Certified correlations of the spin-½ Heisenberg two-leg ladder

Each cell n ∈ ℤ has spins aₙ and bₙ of length ½ (ħ = 1), and

H = Σₙ [aₙ·aₙ₊₁ + bₙ·bₙ₊₁ + 2 aₙ·bₙ].

Bound the mean of O = aₙ·aₙ₊₂, averaged over n, in every ground state, and then other correlations.

Bounds, including those on probabilities, are rounded outwards (lower ones down, upper ones up). Widths and probabilities come from the printed bounds.

The spectrum of O runs from −0.75 to 0.25. A matrix-product state of bond dimension χ = 48 has energy at most U = −1.7186 per cell. A ground state of H is a trial state for H + tΣₙO, so if that operator's energy is at least L(t), then t⟨O⟩ ≥ L(t) − U.

For t = 0.25, that operator is the sum of the translates of

K = 0.3 a₁·a₂ + 0.5 a₂·a₃ + 0.2 a₃·a₄ + 0.5 b₁·b₂ + 0.5 b₂·b₃ + 1.6 a₂·b₂ + 0.4 a₃·b₃ + 0.2 a₁·a₃ + 0.05 a₂·a₄.

The sectors of K begin at −1.7102 for total spin ½, −1.690 for 3/2, −1.068 for 5/2 and 1.0625 for 7/2. So ⟨O⟩ ≥ (−1.711 + 1.7186)/0.25 ≥ 0.030.

For t = −1, take

K = 0.65 a₂·a₃ + 0.35 a₃·a₄ + 0.55 b₁·b₂ + 0.45 b₂·b₃ + 1.3 a₂·b₂ + 0.7 a₃·b₃ − a₂·a₄.

The sectors of K begin at −1.731 for total spin 0, −1.9263 for 1, −0.985 for 2 and 0.75 for 3. So ⟨O⟩ ≤ (−1.927 + 1.7186)/(−1) ≤ 0.209.

Averaged over translations, any state's density matrix on the consecutive sites b₁, a₂, b₂, a₃, b₃, a₄, b₄, a₅, b₅, a₆ (written b₁…a₆) has equal marginals on its first and last eight spins. Minimizing the energy over all such matrices, at round values of t picked with hindsight from the optimization below, gives:

t | L(t) | ⟨O⟩
−0.5 | −1.773 | ≤ 0.109
−0.2 | −1.7384 | ≤ 0.099
−0.1 | −1.7290 | ≤ 0.104
0.1 | −1.7135 | ≥ 0.051
0.2 | −1.7076 | ≥ 0.055
0.5 | −1.698 | ≥ 0.041

With t optimized for each side, and shown rounded, the interval closes as follows. Each row rests on separate certificates, which are not printed. Widths are fractions of the operator's spectral range.

best cluster tried of each length, by L(0) | L(0) | best t (lower, upper) | ⟨O⟩ | width | time
a₁…a₃ | −1.773 | 0.315, −6.3 | 0.004 to 0.248 | 24% | 0.07 s
b₁…a₄ | −1.744 | 0.2672, −1.12 | 0.036 to 0.202 | 17% | 0.1 s
a₁…a₄ | −1.734 | 0.28, −0.64 | 0.050 to 0.180 | 13% | 0.1 s
a₁…b₄ | −1.734 | 0.278, −0.64 | 0.051 to 0.180 | 13% | 0.2 s
a₁…a₅ | −1.7237 | 0.24, −0.30 | 0.053 to 0.126 | 7.3% | 0.6 s
b₁…a₆ | −1.7207 | 0.179, −0.19 | 0.055 to 0.099 | 4.4% | 2 s

Without any U, b₁…a₆ allows −0.501 to 0.25; with U = −0.99999 (χ = 1), −0.384 to 0.25; with U = −1.569 (χ = 2), −0.125 to 0.226; with U = −1.7104 (χ = 4), 0.026 to 0.125.

The same method bounds other means. The last two columns, from the density matrix that gives L(0) and from the trial state, are uncertified.

operator | spectral range | proved on b₁…a₆ | width | at L(0) | trial state
aₙ·aₙ₊₁ | 1 | −0.247 to −0.204 | 4.3% | −0.226 | −0.221
aₙ·bₙ | 1 | −0.655 to −0.612 | 4.3% | −0.634 | −0.638
bₙ·aₙ₊₁ | 1 | 0.158 to 0.183 | 2.5% | 0.171 | 0.168
bₙ·aₙ₊₂ | 1 | −0.107 to −0.055 | 5.2% | −0.079 | −0.068
aₙ·aₙ₊₂ | 1 | 0.055 to 0.099 | 4.4% | 0.077 | 0.067
bₙ·aₙ₊₃ | 1 | 0.014 to 0.085 | 7.1% | 0.055 | 0.027
aₙ·aₙ₊₃ | 1 | −0.092 to −0.014 | 7.8% | −0.057 | −0.027
bₙ·aₙ₊₄ | 1 | −0.119 to −0.0001 | 12% | −0.085 | −0.012
aₙ·aₙ₊₄ | 1 | −0.039 to 0.125 | 16% | 0.089 | 0.011

These averages over n have consequences. The spins aₙ and bₙ are entangled for at least some n, as −0.612 < −0.25, the limit for separable states, and form a singlet with mean probability 86.2 to 90.5%. The sign of ⟨aₙ·aₙ₊₄⟩ stays open.